Exactly solvable pieces for the SU(3) Heisenberg model on a five-coordinated tetragonal net, J = (3/4, 1/3, 1)

SU(3) spins, each with three colours, sit on an infinite five-coordinated tetragonal net. Its 3D cell has eight sites (A1 to A8), and A2(1,1,0) is A2 shifted by (1,1,0) cells. Each cell's 20 bonds form three symmetry classes:
class 1, J₁ = 3/4: A1–A3, A1–A8, A2–A4, A2–A6, A3–A7, A4–A5, A5–A6, A7–A8 (making squares)
class 2, J₂ = 1/3: A1–A2, A1–A2(1,1,0), A3–A4(1,0,1), A3–A4(0,1,1), A5–A7, A5–A7(−1,−1,0), A6–A8(−1,0,−1), A6–A8(0,−1,−1) (making chains)
class 3, J₃ = 1: A1–A7(1,0,0), A2–A5(1,0,0), A3–A8(0,1,0), A4–A6(0,1,0) (making dimers)
H = Σ J Pᵢⱼ counts each bond once, and Pᵢⱼ swaps two sites' colours. Bound the ground-state energy per site, e.

Decimal bounds are rounded outwards (lower ones down, upper ones up). Gaps and percentages come from the printed numbers.

Let pₖ be the mean of ⟨P⟩ over class k. The classes have 1, 1 and 1/2 bonds per site, so e = (3/4)p₁ + (1/3)p₂ + (1/2)p₃. An operator inequality on a small piece, averaged over its symmetry copies, constrains p₁, p₂ and p₃ in any state. Minimizing e under such constraints gives a lower bound. A piece's sites are numbered as listed. The sum C of all swaps within a set equals Σ (column − row) over the boxes of its Young diagram, which has at most three rows, and subsets' diagrams combine by the Littlewood–Richardson rule. Diagrams are given by row lengths, in the order of the C terms.

Single bonds allow −1 ≤ p₁, p₂, p₃ ≤ 1, so e ≥ −19/12, with the optimum p = (−1, −1, −1).

Stars.
(a) On the three-arm star {A1, A3, A8, A7(1,0,0)}, P₁₂+P₁₃+P₁₄ = C(1…4) − C(2…4) has minimum −2, at [2,1,1] [2,1] (C = −2, 0), and next −1, at [3,1] [3] (C = 2, 3). Its bonds 1–2, 1–3 (class 1) and 1–4 (class 3) give 2p₁ + p₃ ≥ −2, which the last optimum's −3 violates.
(b) On the four-arm star {A1, A2, A3, A8, A7(1,0,0)}, P₁₂+P₁₃+P₁₄+P₁₅ = C(1…5) − C(2…5) has minimum −2, at [2,2,1] [2,2] (C = −2, 0) and [3,1,1] [3,1] (C = 0, 2), and next −1, at [4,1] [4] (C = 5, 6). Its bonds 1–3, 1–4 (class 1), 1–2 (class 2) and 1–5 (class 3) give 2p₁ + p₂ + p₃ ≥ −2, which the last optimum's −4 violates.
By p₃ ≥ −1, (a) and (b), e = (1/8)p₃ + (1/24)(2p₁ + p₃) + (1/3)(2p₁ + p₂ + p₃) ≥ −1/8 − 1/12 − 2/3 = −7/8, now at p = (−1/2, 0, −1).

Complete multipartite pieces.
(c) On the square {A1, A7, A3, A8} (opposite corners first), P₁₃+P₁₄+P₂₃+P₂₄ = C(1…4) − C(3,4) − C(1,2) has minimum −2, at [2,1,1] [2] [1,1] (C = −2, 1, −1) and [2,2] [2] [2] (C = 0, 1, 1), up to swapping like groups of sites, and next 0, for example at [2,1,1] [1,1] [1,1] (C = −2, −1, −1). Its four bonds of class 1 give 4p₁ ≥ −2, which the last optimum's −2 just meets.
They gain nothing, as p = (−1/2, 0, −1) still satisfies both inequalities kept for these pieces. The other is 2p₂ + 2p₃ ≥ −2, from equal weights on the square {A1, A5(1,0,0), A2, A7(1,0,0)} (opposite corners first).

Trial states give upper bounds.
A group of n sites, antisymmetrized in n colours, has P = −1 inside. Between groups of n and m sites with s colours in common, ⟨P⟩ = s/(nm).
Colour {A1, A7(1,0,0)} with 1,2, {A2, A5(1,0,0)} with 1,3, {A3, A8(0,1,0)} with 1,3 and {A4, A6(0,1,0)} with 1,2, and repeat in every cell. Then p₁ = 1/4, p₂ = 1/4 and p₃ = −1, so e ≤ −11/48 < −0.2291.
Random colours have e = 19/36, and the trial state gains 109/144 on that.

Each row keeps the pieces above it, except in the last column. Gaps run from the exact fractions above to the −11/48 of the trial state, relative to that gain.
pieces added | inequalities kept for these pieces (the strongest for each left side) | e ≥ | gap | e ≥ from these and single bonds
single bonds | 6 | −1.5834 | 179% | −1.5834
stars | 13 | −0.8750 | 85% | −0.8750
complete multipartite pieces | 2 | −0.8750 | 85% | −0.8750
The last column also rests on:
  for complete multipartite pieces, e = (1/6)p₃ + (3/16)(4p₁) + (1/6)(2p₂ + 2p₃) ≥ −1/6 − 3/8 − 1/3 = −7/8
Of the inequalities kept in all rows together, eleven aren't printed above, as no bound in the table needs them.

So −0.8750 ≤ e ≤ −0.2291. The trial state leaves slack 0 in p₃ ≥ −1, 3/2 in (a) and 7/4 in (b). Multiplied by 1/8, 1/24 and 1/3, that is 0%, 10% and 90% of the gap of 31/48. With e ≤ −11/48, single bonds and the lettered inequalities force −0.500 ≤ p₁ ≤ 0.806; p₃ ≤ 0.959.

With unweighted pieces alone, the bound depends on the number of colours as follows:
colours | inequalities that decide | e ≥
2 | 2p₂ + p₃ ≥ −1 (three-arm star); 2p₁ + p₃ ≥ −1 (three-arm star); 2p₁ + p₂ + p₃ ≥ −1 (four-arm star) | −1/2
3 | p₃ ≥ −1 (bond); 2p₁ + p₃ ≥ −2 (three-arm star); 2p₁ + p₂ + p₃ ≥ −2 (four-arm star) | −7/8
4 | p₁ ≥ −1 (bond); p₃ ≥ −1 (bond); 2p₁ + p₂ + p₃ ≥ −3 (four-arm star) | −5/4
5 | p₁ ≥ −1 (bond); p₃ ≥ −1 (bond); 2p₁ + 2p₂ + p₃ ≥ −4 (five-arm star) | −17/12
6 or 8 | p₁ ≥ −1 (bond); p₂ ≥ −1 (bond); p₃ ≥ −1 (bond) | −19/12